A particle in a floor plan of eight rectangles

· · A · ·
B C D E F
G H · · ·

The columns are 4, 4, 1, 1 and 2 wide, and the rows, from the top, 1, 1 and 3 high. Bound the lowest eigenvalue λ of the continuum −∇² in the lettered region, with ψ = 0 on its walls. How much does λ rise when one rectangle is removed?

Bounds, including those on each rise, are rounded outwards (lower ones down, upper ones up). Gaps and rises come from the printed bounds.

Enlarging the region lowers λ, so the enclosing 12×5 box gives λ ≥ π²(1/144 + 1/25) ≥ 0.4633. Rounding it into a disc of the same area 37 also lowers it (Faber–Krahn), so λ ≥ 2.4048²π/37 ≥ 0.4910. Along a wall-to-wall chord of length ℓ, the kinetic energy is at least π²/ℓ² per unit probability. Summed over the axis-parallel chords through a point, 1/ℓ² is 1/144 + 1/16 = 5/72 in B and C; 1/64 + 1/16 = 5/64 in G and H; 1/144 + 1/4 = 37/144 in D; 1/144 + 1 = 145/144 in E and F; 1/4 + 1 = 5/4 in A. So λ ≥ 5π²/72 ≥ 0.6853.

The inscribed 8×4 rectangle BCGH gives λ ≤ 5π²/64 ≤ 0.7711.

Hersch's method gives each shared edge its own number p, and adds p∫ψ² over that edge to the energy on one side and −p∫ψ² on the other, which changes nothing in total. Each rectangle then separates into intervals with these Robin coefficients at their ends (∞ at walls), and λ is at least the lowest rectangle's level. The table gives each interval's two coefficients and its ground state, with rounded constants and coordinates measured within the rectangle, and adds up the exact levels, each rounded down.

rectangle | x ends: ground state | y ends: ground state | level ≥
A | (∞, ∞): sin(πx) | (−3.031, ∞): sinh(3.02(1−y)) | 9.8696 − 9.0993 = 0.7703
B | (∞, 0.018): sin(0.404x) | (−0.789, ∞): sin(0.779(1−y)) | 0.1630 + 0.6069 = 0.7699
C | (−0.018, 2.304): sin(0.343(4−x) + 0.15) | (−0.772, ∞): sin(0.808(1−y)) | 0.1174 + 0.6536 = 0.7710
D | (−2.304, 3.016): sinh(2.30(1−x) + 1.0) | (∞, 3.031): sin(2.46y) | −5.2796 + 6.0508 = 0.7712
E | (−3.016, 3.016): exp(−3.016x) | (∞, ∞): sin(πy) | −9.0963 + 9.8696 = 0.7733
F | (−3.016, ∞): sinh(3.02(2−x)) | (∞, ∞): sin(πy) | −9.0961 + 9.8696 = 0.7735
G | (∞, −0.005): sin(0.389x) | (∞, 0.789): sin(0.786y) | 0.1517 + 0.6178 = 0.7695
H | (0.005, ∞): sin(0.396(4−x)) | (∞, 0.772): sin(0.783y) | 0.1567 + 0.6131 = 0.7698

Hence λ ≥ 0.7695, set by G. Subdividing tightens this. Each row below uses the optimal p on its grid for the lower bound, and Rayleigh–Ritz with piecewise biquadratic functions for the upper one. Graded parts grow as 1:3:5:… from both ends.

parts per side | numbers p | functions | lower | upper | gap/upper | time
1 | 8 | 17 | 0.7697 | 0.7774 | 0.99% | 4 ms
2 equal | 48 | 97 | 0.7701 | 0.7716 | 0.19% | 10 ms
4 equal | 224 | 449 | 0.77032 | 0.77068 | 0.047% | 20 ms
8 equal | 960 | 1921 | 0.77044 | 0.77059 | 0.019% | 80 ms
8 graded | 960 | 1921 | 0.770510 | 0.770577 | 0.0087% | 70 ms
16 graded | 3968 | 7937 | 0.770543 | 0.770561 | 0.0023% | 0.5 s

The certificate's 0.7695 closes 99% of the gap between the chords' 0.6853 and the upper bound 0.770561.

Removing a rectangle can only raise λ. The same method encloses the new level, here for four of the rectangles, favouring the well-occupied ones, beside the (uncertified) probability that each held before. Rises are measured from [0.770543, 0.770561].

removed | probability | lower | upper | rise
B | 4.5% | 0.9885 | 0.9907 | 28% to 29%
C, which cuts off BGH | 4.6% | 0.9902 | 0.9923 | 28% to 29%
G | 45% | 1.225 | 1.226 | 58% to 60%
H | 46% | 1.229 | 1.230 | 59% to 60%